Casimir inequalities for a spin-½ Heisenberg strip with three sites, one triangle and one square per cell

Each cell n ∈ ℤ has spins aₙ, bₙ and cₙ of length ½ (ħ = 1), and

H = Σₙ [aₙ·bₙ + bₙ·cₙ + aₙ·cₙ + bₙ·aₙ₊₁ + cₙ·bₙ₊₁].

Bound the ground-state energy per cell, e, in exact rationals by adding angular momenta.

Bounds and percentage ranges are rounded outwards (lower ends down, upper ends up). The gap and percentages come from the printed bounds.

Averaged over n, let x = ⟨aₙ·bₙ + bₙ·cₙ⟩/2, y = ⟨aₙ·cₙ⟩ and z = ⟨bₙ·aₙ₊₁ + cₙ·bₙ₊₁⟩/2, so that e = 2x + y + 2z. A block here is two groups of spins, with one coupling inside each and one between them. The pairs in a group of total length A add up to [A(A + 1) − Σs(s + 1)]/2, and groups of lengths A ≥ B have a scalar product in [−B(A + 1), AB]. A block's lowest level, averaged over its images under the lattice's symmetries, is a linear inequality on the means, and a linear program combines these.

Single bonds give x ≥ −3/4, y ≥ −3/4 and z ≥ −3/4, so e ≥ −3/2 − 3/4 − 3/2 = −15/4 = −3.75.

Blocks of three spins:
- (a₁ + b₁ + c₁)² ≥ 3/4 (spin ½ or more) puts its three pairs' sum at or above (3/4 − 3×3/4)/2, so 2x + y ≥ −3/4 (the last optimum had −9/4).
- b₂·(c₁ + a₃) ≥ −½×(1 + 1), so z ≥ −1/2 (was −3/4).
Then e = (2x + y) + 2z ≥ −3/4 − 1 = −7/4 = −1.75. An optimal point is x = −1/8, y = −1/2, z = −1/2. Such blocks of four, five or six gain nothing in x, y and z alone.

Bring in the uncoupled p = ⟨cₙ·aₙ₊₁⟩, q = ⟨aₙ·aₙ₊₁ + cₙ·cₙ₊₁⟩/2 and r = ⟨cₙ·aₙ₊₂⟩, which must cancel in the end:
- With c₁ + a₂ + c₂ + a₃ of length 0, 1 or 2, 4 b₂·(c₁ + a₂ + c₂ + a₃) + c₁·a₂ + c₁·c₂ + c₁·a₃ + a₂·c₂ + a₂·a₃ + c₂·a₃ is at least 0 − 3/2 = −3/2, −4 − 1/2 = −9/2 or −6 + 3/2 = −9/2, so 8x + y + 8z + 2p + 2q + r ≥ −9/2.
- c₁·(a₁ + b₂) ≥ −½×(1 + 1), so y + z ≥ −1.
- With a₁ + c₁ of length 0 or 1, −2 a₂·(a₁ + c₁) + a₁·c₁ is at least 0 − 3/4 = −3/4 or −1 + 1/4 = −3/4, so y − 2p − 2q ≥ −3/4.
- c₁·a₃ ≤ ½×½, so r ≤ 1/4.
Then e = (1/5)(2x + y) + (1/5)(8x + y + 8z + 2p + 2q + r) + (2/5)(y + z) + (1/5)(y − 2p − 2q) − (1/5)r ≥ −3/20 − 9/10 − 2/5 − 3/20 − 1/20 = −33/20 = −1.65. An optimal point is x = −1/10, y = −11/20, z = −9/20, p = 7/60, q = −1/60, r = 1/4.

Bring in the uncoupled t = ⟨aₙ·bₙ₊₁ + bₙ·cₙ₊₁⟩/2, which must cancel in the end:
- With a₂ + c₂ of length 0 or 1, 2 (a₂ + c₂)·(b₁ + b₂ + b₃) + 5 a₂·c₂ is at least 0 − 15/4 = −15/4 or −5 + 5/4 = −15/4, so 4x + 5y + 4z + 4t ≥ −15/4.
- a₁·b₂ ≤ ½×½, so t ≤ 1/4.
Then e = (3/16)(8x + y + 8z + 2p + 2q + r) + (1/8)(4x + 5y + 4z + 4t) + (3/16)(y − 2p − 2q) − (3/16)r − (1/2)t ≥ −27/32 − 15/32 − 9/64 − 3/64 − 1/8 = −13/8 = −1.625. An optimal point is x = −1/8, y = −1/2, z = −7/16, p = 1/8, q = 0, r = 1/4, t = 1/4.

All two-group blocks of up to six among seven consecutive spins (ordered a₁, b₁, c₁, a₂, …), with 12 unknowns, stay at −13/8. The uncoupled p, q, r and t were picked with hindsight, by trying subsets of the means in this program's certificate.

From above, take products of blocks in which two groups at full length are coupled to their least total spin. The projection theorem gives the moments, and a bond between blocks has their product. Periods of 1, 2 and 3 cells were searched.
- Single spins, repeated every cell: point a₁, c₁ up and b₁ down. Then x = −1/4, y = 1/4 and z = −1/4, so e ≤ −3/4 = −0.75.
- Pairs, repeated every two cells: couple a₁ with c₁ to a singlet, so that ⟨a₁·c₁⟩ = −3/4; likewise b₁ with a₂; likewise b₂ with c₂. Then x = (3×0 − 3/4)/4 = −3/16, y = (−3/4 + 0)/2 = −3/8 and z = (−3/4 + 3×0)/4 = −3/16, so e ≤ −9/8 = −1.125.
- Up to five spins, repeated every three cells: couple b₁ + b₂ (spin 1) with c₁ + a₂ (spin 1) to a singlet, so that, for example, ⟨b₁·c₁⟩ = −1/2; couple c₂ + a₄ (spin 1) with b₃ to total spin ½, pointing up, so that, for example, ⟨c₂·b₃⟩ = −1/2, ⟨cᶻ₂⟩ = 1/3 and ⟨bᶻ₃⟩ = −1/6; couple a₃ with c₃ to a singlet, so that ⟨a₃·c₃⟩ = −3/4. Then x = (4×0 − 2×1/2)/6 = −1/6, y = (2×0 − 3/4)/3 = −1/4 and z = (−4×1/2 + 2×0)/6 = −1/3, so e ≤ −5/4 = −1.25.

Numerically, weighted clusters of 13 spins certify e ≥ −1.483 (0.6 s for the best cluster tried), and a matrix-product state of bond dimension 32 certifies e ≤ −1.440 (3 s). The gap between the rational bounds −13/8 and −5/4 is 0.375, about 26% of |e| ≈ 1.440. By the numerical bounds, the rational lower bound's own error is 37 to 50% of that gap.

The matrix-product state has x = −0.134, y = −0.334, z = −0.419, p = 0.089, q = 0.050, r = 0.187 and t = 0.128 (uncertified). Its excess over −13/8 is the sum of each inequality's slack times its multiplier:

inequality | slack | multiplier | product
8x + y + 8z + 2p + 2q + r ≥ −9/2 | 0.207 | 3/16 | 0.039
4x + 5y + 4z + 4t ≥ −15/4 | 0.380 | 1/8 | 0.048
y − 2p − 2q ≥ −3/4 | 0.138 | 3/16 | 0.026
r ≤ 1/4 | 0.063 | 3/16 | 0.012
t ≤ 1/4 | 0.122 | 1/2 | 0.061

These products, from the rounded means, add up to 0.186.